Choosing moments to bound the energy of a 12-site piece of the triangular lattice in the extended Hubbard model

The sites, with one orbital each, lie on a triangular grid:

   1       2   3
 4   5   6       7
       8   9  10
        11  12

The 18 nearest-neighbour bonds are 2–3, 4–5–6, 8–9–10, 11–12, 1–4, 1–5, 2–6, 3–7, 5–8, 6–8, 6–9, 7–10, 8–11, 9–11, 9–12 and 10–12. The Hamiltonian is H = −t Σ hᵢⱼ + U Σ nᵢ↑nᵢ↓ + V Σ (nᵢ − 1)(nⱼ − 1), where hᵢⱼ = Σσ (c†ᵢσ cⱼσ + h.c.) hops along a bond. Here t = 1, U = 6 and V = 3 on the bonds, so energies are in units of t.

E₀ is the lowest energy of this finite lattice model with 10 electrons. Which of nine families of constraints raise a lower bound on it most cheaply?

Bounds are rounded outwards (lower ones down, upper ones up). Unless stated otherwise, gaps and percentages come from the printed numbers.

The one-electron levels are −3.522, −2.253, −1.580, −1.289, −0.159, −0.050, 1 (twice), 1.276, 1.423, 1.911 and 2.242, so 10 free electrons close a shell below a gap of 0.109, at a total of −17.61. With the interaction, the best determinant found gives E₀ ≤ −12.656, and a Lanczos vector of spin 0 over 627,264 determinants gives E₀ ≤ −13.852. Their difference, 1.196, serves as the correlation energy.

A ground state makes the matrix ⟨A†B⟩ positive semidefinite for A, B in any list of operators, and has ⟨A†(Σnᵢ − 10)⟩ = 0, so the least ⟨H⟩ under these conditions is a lower bound. The first list has 1, cᵢσ, nᵢ, nᵢ↑nᵢ↓, cᵢ↑cᵢ↓, the spins Sᵢ and their adjoints. Averaging over spin rotations and the symmetry (1↔4) leaves 413 unknown moments, and the bound is −22.756. No state has the optimal moments found. They make site 9 empty, single and double with probabilities p₀ = 0.608, p₁ = 0.000 and p₂ = 0.392, for which Cauchy–Schwarz limits √(⟨h₆₉⟩² + ⟨h₈₉⟩² + ⟨h₉,₁₀⟩² + ⟨h₉,₁₁⟩² + ⟨h₉,₁₂⟩²) to √(8p₁)(√p₀ + √p₂) = 0.00, yet they have √(0.615² + 0.767² + 0.982² + 0.726² + 1.026²) = 1.87.

At site 10 the equations of motion are
  [c₁₀↑, H] = −c₇↑ − c₉↑ − c₁₂↑ + 6n₁₀↓c₁₀↑ + φc₁₀↑,
  [n₁₀↓c₁₀↑, H] = 6n₁₀↓c₁₀↑ + φn₁₀↓c₁₀↑ − (n₁₀↓c₇↑ − S⁻₁₀c₇↓ + c†₇↓c₁₀↑c₁₀↓) − (n₁₀↓c₉↑ − S⁻₁₀c₉↓ + c†₉↓c₁₀↑c₁₀↓) − (n₁₀↓c₁₂↑ − S⁻₁₀c₁₂↓ + c†₁₂↓c₁₀↑c₁₀↓),
where φ = 3(n₇ − 1) + 3(n₉ − 1) + 3(n₁₂ − 1) is the potential of the other sites.
They suggest some of these nine candidates, each taken together with adjoints, spin-rotated images and i ↔ j:
- Hubbard operators: nᵢ↓cᵢ↑ on the 12 sites
- spin-flip hops: c†ᵢ↑cⱼ↓ on the 18 bonds
- triplet pairs: cᵢ↑cⱼ↑ on the 18 bonds
- spin-dressed electrons: Sᶻᵢcⱼ↑ + S⁻ᵢcⱼ↓ on the 18 bonds
- charge-dressed electrons: nᵢcⱼ↑ on the 18 bonds
- electron triples: cᵢ↑cᵢ↓cⱼ↑ on the 18 bonds
- spin-dressed Hubbard operators: Sᶻᵢ(nⱼ↓ − ½)cⱼ↑ + S⁻ᵢ(nⱼ↑ − ½)cⱼ↓ on the 18 bonds
- distant charge dressings: nᵢcₖ↑ on the 20 pairs i, k two bonds apart
- three-site density matrices: ρ ⪰ 0 on the 30 connected triples

Each round tries every candidate left. The table gives the share of the remaining gap that it closes, and in brackets the moments that it adds. Of those that close at least 2% and a third of the round's largest share, the best per added moment is kept. A row ends when its family is kept, and too large means over 3500 moments. Nothing tried in round 4 reaches 2%, so we stop there. Figures for sets whose bounds aren't printed use unrounded values.

candidate | round 1 | round 2 | round 3 | round 4
Hubbard operators | 18% (167)
spin-flip hops | 8% (447) | 0.1% (414) | 0% (397) | too large
triplet pairs | 3% (122) | 0% (122) | 0% (122) | 0% (122)
spin-dressed electrons | 3% (829) | 3% (1046) | 32% (1759) | too large
charge-dressed electrons | 46% (810) | 63% (1027)
electron triples | 12% (651) | 5% (617) | 4% (539) | too large
spin-dressed Hubbard operators | 1% (917) | 1% (1046) | too large | too large
distant charge dressings | 33% (939) | 56% (1189) | 33% (1719)
three-site density matrices | 54% (1982) | 48% (1878) | 28% (1563) | too large

round | added | moments | largest block | seconds for the kept set | E₀ ≥ | gap/correlation energy
1 | Hubbard operators | 580 | 22 | 0.3 | −21.113 | 607%
2 | charge-dressed electrons | 1607 | 55 | 2.3 | −16.561 | 227%
3 | distant charge dressings | 3326 | 91 | 12 | −15.660 | 151%

The spin-dressed electrons work together with the charge-dressed electrons: they raise the bound by 0.199 in round 2, but by 0.853 in round 3. Once the charge-dressed electrons are in, the gain from distant charge dressings falls from 4.056 to 0.901. Leaving one family out of the final set multiplies its gap by 1.77 (Hubbard operators), 1.77 (charge-dressed electrons) and 1.50 (distant charge dressings).

Here are some uncertified moments of the optima found, beside the symmetry-averaged trial state's.

moment | round 1 | round 2 | round 3 | trial state
⟨n₁⟩ | 0.740 | 0.772 | 0.781 | 0.753
⟨n₂⟩ | 0.743 | 0.762 | 0.735 | 0.359
⟨n₃⟩ | 0.942 | 0.897 | 0.920 | 1.401
⟨n₅⟩ | 0.934 | 0.899 | 0.855 | 0.680
⟨n₆⟩ | 0.964 | 0.946 | 0.974 | 1.429
⟨n₁↑n₁↓⟩ | 0.058 | 0.066 | 0.062 | 0.071
⟨n₂↑n₂↓⟩ | 0.193 | 0.111 | 0.101 | 0.018
⟨n₃↑n₃↓⟩ | 0.216 | 0.148 | 0.152 | 0.466
⟨n₅↑n₅↓⟩ | 0.272 | 0.201 | 0.172 | 0.101
⟨n₆↑n₆↓⟩ | 0.327 | 0.237 | 0.256 | 0.492
⟨h₁₄⟩ | 1.307 | 1.338 | 1.275 | 1.374
⟨h₁₅⟩ | 1.026 | 0.939 | 0.942 | 1.046
⟨h₂₃⟩ | 1.361 | 1.083 | 1.007 | 1.104
⟨h₂₆⟩ | 0.882 | 0.931 | 0.905 | 0.653
⟨h₃₇⟩ | 1.172 | 1.081 | 1.009 | 1.205

The mean occupations per one-electron orbital, each rounded on its own, are:

level | round 1 | round 2 | round 3 | trial state
−3.522 | 1.993 | 1.969 | 1.938 | 1.931
−2.253 | 1.975 | 1.930 | 1.899 | 1.885
−1.580 | 1.991 | 1.803 | 1.764 | 1.831
−1.289 | 1.940 | 1.794 | 1.793 | 1.768
−0.159 | 1.242 | 0.908 | 0.876 | 1.113
−0.050 | 0.609 | 0.799 | 0.788 | 0.851
1.000 | 0.092 | 0.207 | 0.207 | 0.057
1.276 | 0.017 | 0.123 | 0.152 | 0.148
1.423 | 0.032 | 0.126 | 0.158 | 0.192
1.911 | 0.008 | 0.061 | 0.107 | 0.057
2.242 | 0.009 | 0.074 | 0.113 | 0.111

With the multipliers checked in interval arithmetic, the families kept give −15.660 ≤ E₀ ≤ −13.852. For other values of V, here is the bracket with the first list and Hubbard operators, and the share of it that one more family closes. Families that would need 1800 moments or more in the original model are left out.

V | 0 | 0.75 | 1.5 | 6
E₀ ≤ | −10.507 | −10.865 | −11.402 | −36.067
E₀ ≥ | −11.985 | −13.566 | −15.423 | −45.149
spin-flip hops | 0% | 0% | 0% | 2%
triplet pairs | 0% | 0% | 0% | 1%
spin-dressed electrons | 57% | 30% | 16% | 4%
charge-dressed electrons | 16% | 46% | 55% | 80%
electron triples | 0% | 16% | 9% | 17%
spin-dressed Hubbard operators | 18% | 8% | 4% | 2%
distant charge dressings | 9% | 33% | 41% | 48%